Boundary terms in a cluster bound for the site-dependent Hubbard model on a chain with four-rings and five sites per cell at n = 1

Spin-½ electrons move on an infinite one-dimensional lattice with sites A, B, C, D and E in each cell. Each cell's bonds, with the far end's cell offset in brackets, are of two types:
  α: A–B, A–E, B–D, D–E
  β: B–C, C–E, B–C(1), E–C(1)
Coordination numbers are 2 for A and D, and 4 for B, C and E.

  H = −Σ_bonds t T_ij + Σ_sites (U/2) q_i²,

with T_ij = Σ_σ (c†_iσ c_jσ + h.c.) and q_i = n_i − 1. Here t = 1; U = 0 on A, C and D; U = 2 on B and E. There is n = 1 electron per site, and e is the ground-state energy per site.

Take the cluster A0 B0 D0 E0 B1 C1, with sites numbered 1 to 6 in that order. Sites are named by position, so B1 is site B of cell 1. Which equalities between the means of equivalent operators raise its lower bound on e most, starting from equal weights?

Bounds are rounded outwards (lower ones down, upper ones up). Gaps and percentages come from the printed numbers.

Averaging a ground state over the lattice's symmetries keeps its energy and gives equivalent terms equal means. The equivalent sites are A ~ D and B ~ E. So if a cluster operator h has the same total coefficient, for each type of term, as one cell of H, then 5e = ⟨h⟩, which is at least the lowest level λ of h over all sectors of particle number and Sᶻ. Particle–hole symmetry makes a chemical potential unnecessary. A cluster's means refer to the lowest state of h, or to a mixture if there are several. The cluster has the bonds α 12 14 23 34, β 26 46 56. Equal weights give
  h = −(T_12 + T_14 + T_23 + T_34) − (4/3)(T_26 + T_46 + T_56) + (2/3)(q_2² + q_4² + q_5²),
and e ≥ −1.3770. The largest sector has 400 states. Some of the means that should agree are (uncertified)
  q_2² 0.327, q_4² 0.327, q_5² 0.424;
  T_26 0.695, T_46 0.695, T_56 1.722.

Upper bounds come from trial states. Uncorrelated sites, filled at random so as to minimize just the on-site terms, have energy 0. A Hartree–Fock state (local spins up to 0.28, a net spin of 0.10 per site) gives e ≤ −0.9676. Matrix-product states of bond dimension 16 and 40 give e ≤ −0.9745 and −0.9762. A gap is the distance from a lower bound to −0.9762, relative to the energy 0.9762 gained over the uncorrelated sites.

If operators F and G are equivalent in the lattice, a multiple of F − G may be added to h, and the best one forces ⟨F⟩ = ⟨G⟩. Below, operators are averaged over the permutations generated by (1 3). We write S_i for the spin at i, P_ij = c†_i↑ c†_i↓ c_j↓ c_j↑ + h.c. and Y_ij = Σ_σ (c†_iσ c_jσ + h.c.)(n_i,−σ − n_j,−σ)². For the five types of operator whose means disagree most, among simple ones on up to three orbitals, imposing just the most violated relation gives
  Y_56 − Y_26, with mean 1.118: e ≥ −1.3109;
  T_56 − T_26, with mean 1.027: e ≥ −1.3095;
  q_2² T_56 − q_5² T_26, with mean 0.274: e ≥ −1.3649;
  q_4² T_56 − q_5² T_46, with mean 0.274: e ≥ −1.3649;
  S_2·S_6 − S_5·S_6, with mean 0.270: e ≥ −1.3279.
Each step below makes such trials and keeps the best, reoptimizing all coefficients. An arrow is a translation, and ~ another symmetry.
step | F | G | their sites | ⟨F⟩, ⟨G⟩ before | both after | lower bound | its rise as a share of the starting gap
1 | T_56 | T_26 | B1 C1 ~ B0 C1 | 1.722, 0.695 | 1.346 | −1.3095 | 17%
2 | T_26 | T_46 | B0 C1 ~ E0 C1 | 1.346, 0.429 | 1.062 | −1.2574 | 13%
3 | q_4² | q_5² | E0 ~ B1 | 0.336, 0.189 | 0.303 | −1.2474 | 2.5%
4 | q_2² T_46 | q_4² T_26 | B0 E0 C1 ~ E0 B0 C1 | 0.257, 0.201 | 0.227 | −1.2464 | 0.2%
5 | P_26 | P_56 | B0 C1 ~ B1 C1 | 0.154, 0.118 | 0.140 | −1.2440 | 0.6%
6 | q_2² T_56 | q_5² T_26 | B0 B1 C1 ~ B1 B0 C1 | 0.375, 0.340 | 0.360 | −1.2437 | 0.1%
7 | q_4² T_56 | q_5² T_46 | E0 B1 C1 ~ B1 E0 C1 | 0.353, 0.330 | 0.347 | −1.2434 | 0.1%
8 | P_46 | P_26 | E0 C1 ~ B0 C1 | 0.154, 0.139 | 0.144 | −1.2428 | 0.1%
9 | q_5² S_4·S_6 | q_4² S_5·S_6 | B1 E0 C1 ~ E0 B1 C1 | −0.040, −0.051 | −0.040 | −1.2428 | 0%
10 | Y_26 | Y_56 | B0 C1 ~ B1 C1 | 0.834, 0.788 | 0.783 | −1.2427 | 0.02%

Steps 4, 5, 6, 7, 8, 9 and 10 bring in operators that h did not contain. Rounded to three decimals, the final certificate adds to h
  1.182(T_56 − T_26) + 0.572(T_26 − T_46) − 0.132(q_4² − q_5²) − 0.033(q_2² T_46 − q_4² T_26) + 0.723(P_26 − P_56) + 0.222(q_2² T_56 − q_5² T_26) + 0.219(q_4² T_56 − q_5² T_46) + 0.377(P_46 − P_26) + 0.08(q_5² S_4·S_6 − q_4² S_5·S_6) + 0.01(Y_26 − Y_56).
With 0, 1, 2, … electrons the lowest levels are about 2.00, −1.95, −5.65, −5.94, −6.212, −6.213, −6.213, −6.213, −6.212, −5.94, −5.65, −1.95, 2.00. The proved minimum gives e ≥ −6.2135/5 = −1.2427.

Optimizing the weights of H's terms imposes 5 relations and gives −1.2461. Whole families, with X_ij = Σ_σ (c†_iσ c_jσ + h.c.)(n_i,−σ − ½), S_ij = ½ c†_i σ c_j + h.c. (σ being the Pauli matrices) and R_kij = c†_k↑ c†_k↓ (c_i↓ c_j↑ + c_j↓ c_i↑) + h.c., add to that:
family | more relations | lower bound | share of that gap closed
+ P_ij | 3 | −1.2435 | 1.0%
+ q_i q_j | 3 | −1.2436 | 0.9%
+ q_k² S_i·S_j | 9 | −1.2448 | 0.5%
+ S_i·S_j | 3 | −1.2453 | 0.3%
+ the families on up to two orbitals together | 18 | −1.2429 | 1.2%
+ the families on up to three orbitals together | 40 | −1.2425 | 1.3%
The single families' largest mismatches at the optimized weights are P_46 0.153 against P_56 0.119; q_5 q_6 −0.119 against q_4 q_6 −0.153; q_5² S_4·S_6 −0.045 against q_4² S_5·S_6 −0.058; S_2·S_6 −0.141 against S_5·S_6 −0.180.
The families q_i² q_j², Y_ij, X_ij, q_k T_ij, S_k·S_ij, R_kij and q_k² T_ij, with 22 relations in all, gain next to nothing alone and have no row. The last row took 3 s from a warm start, and the ten chosen relations reach 99.9% of its gain over their starting point.

The gap 0.2663 of the best bound splits among the terms of H by the difference of their uncertified means:
term | coefficient per site | mean in the bound | in the best trial state | part of the gap
q_i² on B and E | 0.4 | 0.3263 | 0.3092 | −0.007
T_ij on α bonds | −0.8 | 0.6236 | 0.7366 | −0.090
T_ij on β bonds | −0.8 | 1.0927 | 0.6384 | 0.363

Result: −1.2425 ≤ e ≤ −0.9762, a gap of 27%. The lower bound comes from adding the families on up to three orbitals together, by a separate certificate that is not shown.